Rydberg blockade on a ring of 30, at detuning Δ = 0

30 atoms are numbered around a ring, and first and second neighbours are blockaded. No such pair may be doubly excited. In units of half the Rabi frequency, H = −Σ σˣᵢ − Δk on the allowed configurations, where k counts excited atoms and Δ = 0. Bound the lowest energy E₀.

Bounds, including those on Hψ/ψ, ⟨k⟩ and the cliques' levels, are rounded outwards (lower ones down, upper ones up). Widths come from the printed bounds.

Keeping the blockade only inside the cliques {1,2,3}, {4,5,6}, {7,8,9}, {10,11,12}, {13,14,15}, {16,17,18}, {19,20,21}, {22,23,24}, {25,26,27}, {28,29,30} enlarges the space, which can only lower the energy. Each clique is then a superatom whose drive grows as √size, with lowest level −√3 > −1.733, so E₀ ≥ −10×1.733 = −17.33.

Off-diagonal elements are ≤ 0, so E₀ ≥ min Hψ/ψ for any ψ > 0 (Barta). The N(k) configurations with k excitations leave at most F(k) atoms free to be excited. Take ψ = 0.58ᵏ. Then Hψ/ψ (last column) is lowest for an excited set that leaves the most free:
k | N | such a set | its free atoms | F | −k/0.58 − 0.58F ≥
0 | 1 | {} | {1…30} | 30 | −17.4
1 | 30 | {1} | {4…28} | 25 | −16.23
2 | 375 | {1,4} | {7…28} | 22 | −16.21
3 | 2530 | {1,4,7} | {10…28} | 19 | −16.2
4 | 9975 | {1,4,7,10} | {13…28} | 16 | −16.18
5 | 23,256 | {1,4,7,10,13} | {16…28} | 13 | −16.17
6 | 30,940 | {1,4,7,10,13,16} | {19…28} | 10 | −16.15
7 | 21,450 | {1,4,7,10,13,16,19} | {22…28} | 7 | −16.13
8 | 6435 | {1,4,7,10,13,16,19,22} | {25,26,27,28} | 4 | −16.12
9 | 550 | {1,4,7,10,13,16,19,22,25} | {28} | 1 | −16.1
10 | 3 | {1,4,7,10,13,16,19,22,25,28} | {} | 0 | −17.25
So this ψ gives E₀ ≥ −17.40. From above, ψ = 0.5ᵏ weights the rows by N×0.25ᵏ, mostly k = 1 (5.3%), k = 2 (16.5%), k = 3 (27.8%), k = 4 (27.4%), k = 5 (16.0%) and k = 6 (5.3%). The unrounded weights give ⟨k⟩ ≥ 3.502, so E₀ ≤ −(2/0.5)⟨k⟩ ≤ −14.00.

Now let ψ be any function of k. Barta gives E₀ ≥ −16.17 if every ratio r(k) = ψ(k+1)/ψ(k) has F(k)r(k) ≤ 16.17 − k/r(k−1). Rounding each down:
  r(0) = 16.17/30 → 0.539
  r(1) = (16.17 − 1/0.539)/25 → 0.5725
  r(2) = (16.17 − 2/0.5725)/22 → 0.5762
  r(3) = (16.17 − 3/0.5762)/19 → 0.577
  r(4) = (16.17 − 4/0.577)/16 → 0.5773
  r(5) = (16.17 − 5/0.5773)/13 → 0.5776
  r(6) = (16.17 − 6/0.5776)/10 → 0.5782
  r(7) = (16.17 − 7/0.5782)/7 → 0.5804
  r(8) = (16.17 − 8/0.5804)/4 → 0.5966
  r(9) = (16.17 − 9/0.5966)/1 → 1.0845
and finally 16.17 − 10/1.0845 ≈ 6.9 ≥ 0. This is a tridiagonal eigenproblem with squared off-diagonals (k+1)F(k) = 30, 50, 66, 76, 80, 78, 70, 56, 36, 10. Rayleigh's upper bound replaces F(k) by its mean (k+1)N(k+1)/N(k), giving 30, 2²×375/30 ≈ 50.0, 3²×2530/375 ≈ 60.7, 4²×9975/2530 ≈ 63.1, 5²×23256/9975 ≈ 58.3, 6²×30940/23256 ≈ 47.9, 7²×21450/30940 ≈ 34.0, 8²×6435/21450 ≈ 19.2, 9²×550/6435 ≈ 6.92, 10²×3/550 ≈ 0.545.

Barta's and Rayleigh's bounds, each optimized separately, with parameters counted after symmetry and widths relative to the 14.0842 that driving provably gains:
  ψ(k), from the two tridiagonal eigenvalues (10 parameters): [−16.1678, −14.0170], 15%
  × a factor per free atom (11 parameters, 0.5 s): [−14.3374, −14.0794], 1.8%
  × pair factors at distance 2 in the blockade graph (12 parameters, 0.5 s): [−14.2179, −14.0806], 0.97%
  eigenvector (all 95,545 configurations, 0.5 s): [−14.0843, −14.0842]

Elsewhere ψ(k) gives [−6.16, −6.02] at Δ = −4, [−28.03, −23.40] at Δ = 2 and [−200.52, −200.02] at Δ = 20. For large Δ the ends approach −10Δ − 10/Δ and −10Δ − 0.545/Δ.